Local energies for the quantum dimer model on a graph of ten sites and 13 bonds

The bonds ⟨ij⟩ are 1–2, 1–3, 2–4, 3–4, 3–5, 4–6, 5–6, 5–7, 5–8, 6–9, 7–10, 8–9, 8–10. The states are the coverings of all sites by disjoint bonds. Each way of re-pairing two dimers has amplitude −t, and adds v to the energy of the covering that allows it. Enclose the lowest eigenvalue E₀ for
  (a) t = 1; v = −4
  (b) t = 2; v = 5

Bounds are rounded outwards (lower ones down, upper ones up). Percentages come from the rounded numbers as printed.

(a) No off-diagonal element is positive, so by Perron–Frobenius some ground state is nonnegative and has every symmetry. The amplitudes are ψ₁ on [1–2 3–4 5–6 7–10 8–9], ψ₂ on [1–2 3–4 5–7 6–9 8–10], ψ₃ on [1–2 3–4 5–8 6–9 7–10], ψ₄ on [1–2 3–5 4–6 7–10 8–9], ψ₅ on [1–3 2–4 5–6 7–10 8–9], ψ₆ on [1–3 2–4 5–7 6–9 8–10], ψ₇ on [1–3 2–4 5–8 6–9 7–10]. On the amplitudes, H acts as
  (Hψ)₁ = −12ψ₁ − ψ₃ − ψ₄ − ψ₅
  (Hψ)₂ = −8ψ₂ − ψ₃ − ψ₆
  (Hψ)₃ = −ψ₁ − ψ₂ − 12ψ₃ − ψ₇
  (Hψ)₄ = −ψ₁ − 4ψ₄
  (Hψ)₅ = −ψ₁ − 8ψ₅ − ψ₇
  (Hψ)₆ = −ψ₂ − 8ψ₆ − ψ₇
  (Hψ)₇ = −ψ₃ − ψ₅ − ψ₆ − 12ψ₇
The row sums are −15, −10, −15, −5, −10, −10, −15, so E₀ ≥ −15 (Gershgorin).

For any positive ψ, the lowest level is a weighted average of the entry-by-entry ratios Hψ/ψ, as the overlap of ψ with that nonnegative ground state shows. So the least ratio is a lower bound (Barta), while ⟨H⟩ is an upper bound. ψ = (3, 1, 4, 1, 1, 1, 3) gives Hψ = (−42, −13, −55, −7, −14, −12, −42), with ratios −14, −13, −13.75, −7, −14, −12, −14. The least gives E₀ ≥ −14, and ⟨H⟩ = (−126 − 13 − 220 − 7 − 14 − 12 − 126)/(9 + 1 + 16 + 1 + 1 + 1 + 9) = −259/19 ≤ −13.6315.

ψ = (14, 4, 18, 2, 5, 4, 15) gives Hψ = (−193, −54, −249, −22, −69, −51, −207), with ratios of about −13.79, −13.5, −13.83, −11, −13.8, −12.75, −13.8. The least gives E₀ ≥ −83/6 ≥ −13.8334, and ⟨H⟩ = (−2702 − 216 − 4482 − 44 − 345 − 204 − 3105)/(196 + 16 + 324 + 4 + 25 + 16 + 225) = −179/13 ≤ −13.7692.

ψ = (66, 18, 87, 7, 24, 16, 71) gives Hψ = (−910, −247, −1199, −94, −329, −217, −979), with ratios of about −13.79, −13.72, −13.78, −13.43, −13.71, −13.56, −13.79. The least gives E₀ ≥ −979/71 ≥ −13.7888, and ⟨H⟩ = (−60060 − 4446 − 104313 − 658 − 7896 − 3472 − 69509)/(4356 + 324 + 7569 + 49 + 576 + 256 + 5041) ≤ −13.7776.

Hence −13.7888 ≤ E₀ ≤ −13.7776, a gap of 0.63% of the trial energy's depth below the best unsymmetrized configuration (at −12). Numerically (uncertified) E₀ ≈ −13.7779, so the lower bound has 97% of the slack.

(b) Now
  (Hψ)₁ = 15ψ₁ − 2ψ₃ − 2ψ₄ − 2ψ₅
  (Hψ)₂ = 10ψ₂ − 2ψ₃ − 2ψ₆
  (Hψ)₃ = −2ψ₁ − 2ψ₂ + 15ψ₃ − 2ψ₇
  (Hψ)₄ = −2ψ₁ + 5ψ₄
  (Hψ)₅ = −2ψ₁ + 10ψ₅ − 2ψ₇
  (Hψ)₆ = −2ψ₂ + 10ψ₆ − 2ψ₇
  (Hψ)₇ = −2ψ₃ − 2ψ₅ − 2ψ₆ + 15ψ₇
The row sums are 9, 6, 9, 3, 6, 6, 9, so E₀ ≥ 3.

ψ = (1, 1, 1, 3, 1, 1, 1) gives Hψ = (5, 6, 9, 13, 6, 6, 9), with ratios of about 5, 6, 9, 4.33, 6, 6, 9. The least gives E₀ ≥ 13/3 ≥ 4.3333, and ⟨H⟩ = (5 + 6 + 9 + 39 + 6 + 6 + 9)/(1 + 1 + 1 + 9 + 1 + 1 + 1) = 16/3 ≤ 5.3334.

ψ = (3, 1, 1, 12, 2, 1, 1) gives Hψ = (15, 6, 5, 54, 12, 6, 7), with ratios 5, 6, 5, 4.5, 6, 6, 7. The least gives E₀ ≥ 9/2 = 4.5, and ⟨H⟩ = (45 + 6 + 5 + 648 + 24 + 6 + 7)/(9 + 1 + 1 + 144 + 4 + 1 + 1) = 741/161 ≤ 4.6025.

ψ = (19, 3, 5, 85, 9, 3, 4) gives Hψ = (87, 14, 23, 387, 44, 16, 26), with ratios of about 4.58, 4.67, 4.6, 4.55, 4.89, 5.33, 6.5. The least gives E₀ ≥ 387/85 ≥ 4.5529, and ⟨H⟩ = (1653 + 42 + 115 + 32895 + 396 + 48 + 104)/(361 + 9 + 25 + 7225 + 81 + 9 + 16) ≤ 4.5630.

Hence 4.5529 ≤ E₀ ≤ 4.5630, a gap of 2.3% of the trial energy's depth below the best unsymmetrized configuration (at 5). Numerically E₀ ≈ 4.56082, so the lower bound has 78% of the slack.